Delsarte–Yudin and Cohn–Woo three-point bounds for 29 axes on ℝP³ with the Riesz repulsion 1/r⁶

N = 29 undirected axes in ℝ⁴ act as classical particles. Two at an angle θ have the distance r = sin θ. (As unit quaternions they are orientations of a rigid body, and θ is half the rotation angle.) The energy E sums 1/r⁶ over all 406 pairs, and E₀ is its minimum.

Bounds are rounded outwards (lower ones down, upper ones up). The percentages that pairs and triples leave or close come from the printed bounds, and shares of the slack are rounded so that they add up.

With t = cos²θ, a pair has f(t) = 1/(1 − t)³. The zonal polynomials of ℝP³ are P₁ = (4t − 1)/3, P₂ = (16t² − 12t + 1)/5, P₃ = (64t³ − 80t² + 24t − 1)/7, P₄ = (256t⁴ − 448t³ + 240t² − 40t + 1)/9, … By the addition theorem, each structure factor S_k = 1 + (2/29) Σ_pairs P_k(t) is a sum of squares. For h = Σ c_k P_k,
E = 420.5 c₀ − 14.5 h(1) + Σ_pairs (f − h) + 14.5 Σ_(k≥1) c_k S_k,
so E₀ ≥ 420.5 c₀ − 14.5 h(1) if h ≤ f and c₁, c₂, … ≥ 0.

Where should h touch f? The uniform moments are ⟨t^j⟩ = 1/4, 1/8, 5/64, 7/128, … If S₁ to S_m vanished, a particle's 28 partners would have Σ t^j = 29⟨t^j⟩ − 1 = 25/4, 21/8, 81/64, 75/128, … up to j = m. Rule m, the Gauss or Radau quadrature for these sums, puts w partners at each root t of a polynomial. As f's derivatives are nonnegative, its Hermite interpolant there is an h ≤ f. Each has c_k ≥ 0, and proves E₀ ≥ 14.5 Σ w f. The last column is the rule's own 1 + Σ w P_(m+1)(t), which no real configuration can make negative. All entries are calculated from the unrounded t and w.
m | polynomial | t (w) | f(t) | lower bound | S_(m+1)
1 | 112t − 25 | 0.223 (28) | 2.134 | 866 | −3.9
2 | t(50t − 21) | 0 (13.12), 0.420 (14.88) | 1.000, 5.125 | 1296 | −1.5
3 | 304t² − 168t + 9 | 0.060 (17.44), 0.493 (10.56) | 1.204, 7.652 | 1476.3 | 1.0
At m = 4, the rule has a root outside (0, 1). Rule 3 has S₅ = 3.4, S₆ = −1.3, S₇ = 1.4, S₈ = 1.2, S₉ = 1.5. Imposing S_k ≥ 0 up to k = 16 gives 1491.1.

For an explicit h of degree 3, round the nodes to 0.05, 0.05, 0.5, 0.5 (doubled where h is tangent). Calculated unrounded and shown to 5 decimals, f's divided differences are
order 0: 1.16635, 1.16635, 8, 8
order 1: 3.68321, 15.18589, 48
order 2: 25.5615, 72.92025
order 3: 105.24167
h = 1.16635 + 3.68321(t − 0.05) + 25.5615(t − 0.05)² + 105.24167(t − 0.05)²(t − 0.5)
= 0.91454 + 6.65225t − 37.58351t² + 105.24167t³
= 6.10167 + 28.2473 P₁ + 29.36518 P₂ + 11.51081 P₃.
Here f − h = (t − 0.05)²(t − 0.5)² f⁽⁴⁾(ξ)/24 ≥ 0, h(1) = 75.22496 and E₀ ≥ 1474.

Could real particles follow rule 3? Call its shells A, B. The polynomials ℓ_a = Σ ℓ_ak P_k that are 1 on shell a and 0 on the others are 0.5609 − 1.7345 P₁, 0.4391 + 1.7345 P₁. Sums of their products would be uniform averages, so a pair in shell c, at t, would carry 29 Σ ℓ_ak ℓ_bk P_k(t)/n_k − ℓ_a(1)δ_bc − ℓ_b(1)δ_ac triangles with the other sides a and b, where n_k = 1, 9 counts harmonics. The table uses the unrounded t and ℓ.
ab on c | Gram determinant (best signs) | count
AA on A | 0.849 | 9.015
AB on A | 0.472 | 7.423
BB on A | 0.196 | 3.138
AA on B | 0.472 | 12.257
AB on B | 0.196 | 5.182
BB on B | 0.214 | 4.38
The counts aren't all integers.

For three distinct particles x, y, z let u = x·y, v = x·z, p = y·z − uv and q = (1 − u²)(1 − v²). The zonal polynomials of the azimuths about x become Q₀ = 1, Q₁ = p, Q₂ = (3p² − q)/2, Q₃ = (5p³ − 3pq)/2, Q₄ = (35p⁴ − 30p²q + 3q²)/8, Q₅ = (63p⁵ − 70p³q + 15pq²)/8, … Averaged over triples, for i, j of the parity of k, M_k[i, j] = 27⟨u^i v^j Q_k⟩ + ⟨u^(i+j) (1 − u²)^k⟩ is positive semidefinite, by the same addition theorem, and the Gram determinant requires q ≥ p². A semidefinite program adds this up to total degree D, and interval arithmetic verifies its bound.
D | moments | nearest shells t (w) with w > 0.06, uncertified | lower bound | seconds
12 | 33 | 0.0005 (5.1), 0.1 (12.9), 0.5 (10) | no gain | 0.4
16 | 63 | 0 (4.2), 0.07 (9.7), 0.15 (4.2), 0.46 (0.7), 0.5 (9.2) | 1495.3 | 0.5
20 | 107 | 1×10⁻⁵ (2.9), 0.04 (8.4), 0.14 (6.8), 0.34 (0.6), 0.51 (9.2) | 1507.7 | 4.3
24 | 168 | …, 0.04 (6.9), 0.11 (6), 0.2 (2.8), 0.43 (0.4), 0.51 (9) | 1509.7 | 29

The best of 1000 numerical descents has, numerically, 6 kinds of site (6 + 6 + 6 + 6 + 3 + 2), with t from 0.001 to 0.583. Its verified energy gives 1509.7 ≤ E₀ ≤ 1541.6. Pairs alone leave 3.3% of the upper bound. Triples close 0% of that at D = 12, 8.3% at D = 16, 32.9% at D = 20 and 36.8% at D = 24, leaving 2.1%.

At D = 20 the gain over pairs (uncertified) falls to 88% without M₀, 41% without M₁, 47% without M₂, 14% without M₃, 53% without M₄ and 60% without M₅. It stays above 95% without q ≥ p². These tests don't cover the other constraints. At D = 24, S₁ to S₇ are 0.00030, 0.0053, 0.016, 1.3, 2.3, 0.27, 0.22 in the relaxed optimum and 0.0012, 0.012, 0.014, 1.5, 2.0, 0.42, 0.63 in the trial. On the trial, the certificate's slack comes from M₆ (23%), M₃ (16%), M₅ (15%), penalized triangles (14%), M₄ (14%), M₂ (10%) and smaller terms (8%). No pair's slack can exceed the gap, so interval bounds on it show that a ground state has every r ≥ 0.4.